The head of the 2 ← 0 band of ⁹Be⁶⁵Cu

For the ²Σ⁺ state of ⁹Be⁶⁵Cu, with electron spin ignored, let ρ = r/(2.112 Å) > 0 be the scaled bond length and z = 1 − 1/ρ. At rotational quantum number J, in cm⁻¹,

H_J = 0.4776(−d²/dρ² + J(J + 1)/ρ²) + V, V = 106300z² − 79000z³ − 212000z⁴ − 205000z⁵ + 1900000z⁶.

The constant B = 0.4776 belongs to the reduced mass 7.9137 u. V was fitted to B3LYP/def2-TZVPP energies from 1.78 to 2.72 Å (rms error 4 cm⁻¹ about its unrounded minimum) and made to keep a single well outside that range; the rounded numbers define H_J.

Its eigenvalues are E(v, J), v = 0, 1, …. The R branch has lines R(J) = E(2, J + 1) − E(0, J). Find a J at which they stop rising and turn back, and prove it. All claims are about this model, not about experiment.

Bounds, including derived ones, are rounded outwards (lower ones down, upper ones up). Widths come from the rounded bounds, not all of which are printed.

An uncertified grid solution has rotational constants B₀ = 0.47492 and B₂ = 0.46384. With m = J + 1 the lines are then near 874.89 + 0.93876m − 0.01108m², highest at J ≈ 41.4. The centrifugal term −4Dm³, with D = 0.4776²/106300 = 2.15×10⁻⁶, moves this to 39.46, and the grid's own lines peak at J = 39. A proof needs opposite signs for

R(39) − R(38) = E(2, 40) − E(2, 39) − E(0, 39) + E(0, 38),
R(40) − R(39) = E(2, 41) − E(2, 40) − E(0, 40) + E(0, 39).

Upper bounds alone decide neither. Sharp lower bounds up to v = 2 need a rough one on v = 3. Sturm's theorem gives V ≥ 72000z² on z < 1. This Kratzer potential has the exact levels 72000·(1 − g/n²), with g = 72000/0.4776 = 150753.769 and n = v + ½ + √(g + (J + ½)²). Hence E(3, 38) ≥ 1963.1 (n = 393.674344), E(3, 39) ≥ 1998.7 (n = 393.774287), E(3, 40) ≥ 2035.1 (n = 393.876765) and E(3, 41) ≥ 2072.4 (n = 393.981778).

At J = 40, the 3 functions ρ^(458.2 + k) exp(−450ρ), k = 0, 1, 2, have Ritz values θ = 997.149, 1430.087, 1854.108, rounded up. The residuals (H − θᵢ)φᵢ of the Ritz vectors have the Gram matrix

G ≈ [68.189, −36.642, 2.6116; −36.642, 254.03, −98.831; 2.6116, −98.831, 600.25].

The distances to 2035.1 are d = 1038.0, 605.01, 180.99. Lehmann's lower bounds are the eigenvalues of the matrix form of Temple's formula,

θᵢδᵢⱼ − Gᵢⱼ/√(dᵢdⱼ) ≈ [997.083, 0.046, −0.006; 0.046, 1429.667, 0.299; −0.006, 0.299, 1850.791],

namely E(0, 40) ≥ 997.083, E(1, 40) ≥ 1429.666 and E(2, 40) ≥ 1850.791.

The table's first two rows take their upper bounds from ρ^458.2 to ρ^460.2, times exp(−450ρ), and each later row adds one power at either end. Widths of enclosures are relative to 2B = 0.9552, the spacing of lines near the band's origin. Bounds that are not printed are kept to 7 decimals. Lehmann's times leave out optimizing the Kratzer potential and the exponents.

lower bounds | width of E(0, 40) | width of E(2, 40) | R(39) − R(38) | R(40) − R(39) | time
Kratzer | 4200% | 18400% | [−216, 216] | [−216, 216] | 200 ms
Lehmann, 3 functions | 6.9% | 347% | [−3.5, 3.5] | [−3.5, 3.4] | 20 ms
Lehmann, 5 functions | 0.0068% | 317% | [−3.1, 3.1] | [−3.1, 3.1] | 30 ms
Lehmann, 7 functions | 9.4×10⁻⁵% | 0.33% | [0.0022, 0.0086] | [−0.0236, −0.0170] | 30 ms
Lehmann, 9 functions | 1.0×10⁻⁵% | 0.11% | [0.0043, 0.0064] | [−0.0214, −0.0192] | 40 ms
Lehmann, 11 functions | 1.0×10⁻⁵% | 0.00025% | [0.0053737, 0.0053785] | [−0.0202492, −0.0202438] | 50 ms

Both signs are first decided with 7 functions. The last row gives

J | E(0, J) | E(2, J + 1) | R(J)
38 | [923.1242558, 923.1242559] | [1817.1002817, 1817.1002839] | [893.9760258, 893.9760281]
39 | [959.6559585, 959.6559586] | [1853.6373604, 1853.6373628] | [893.9814018, 893.9814043]
40 | [997.0971292, 997.0971293] | [1891.0582844, 1891.0582872] | [893.9611551, 893.9611580]

So the R branch of ⁹Be⁶⁵Cu turns back at J = 39, about 19.1 cm⁻¹ above the band's origin. The rigid estimate 41.4 is 2 lines too late, and the corrected one, 39.46, names the right line.

Gaps and ratios use the printed bounds unless stated. Intermediate decimals and uncertified values are each rounded from full precision.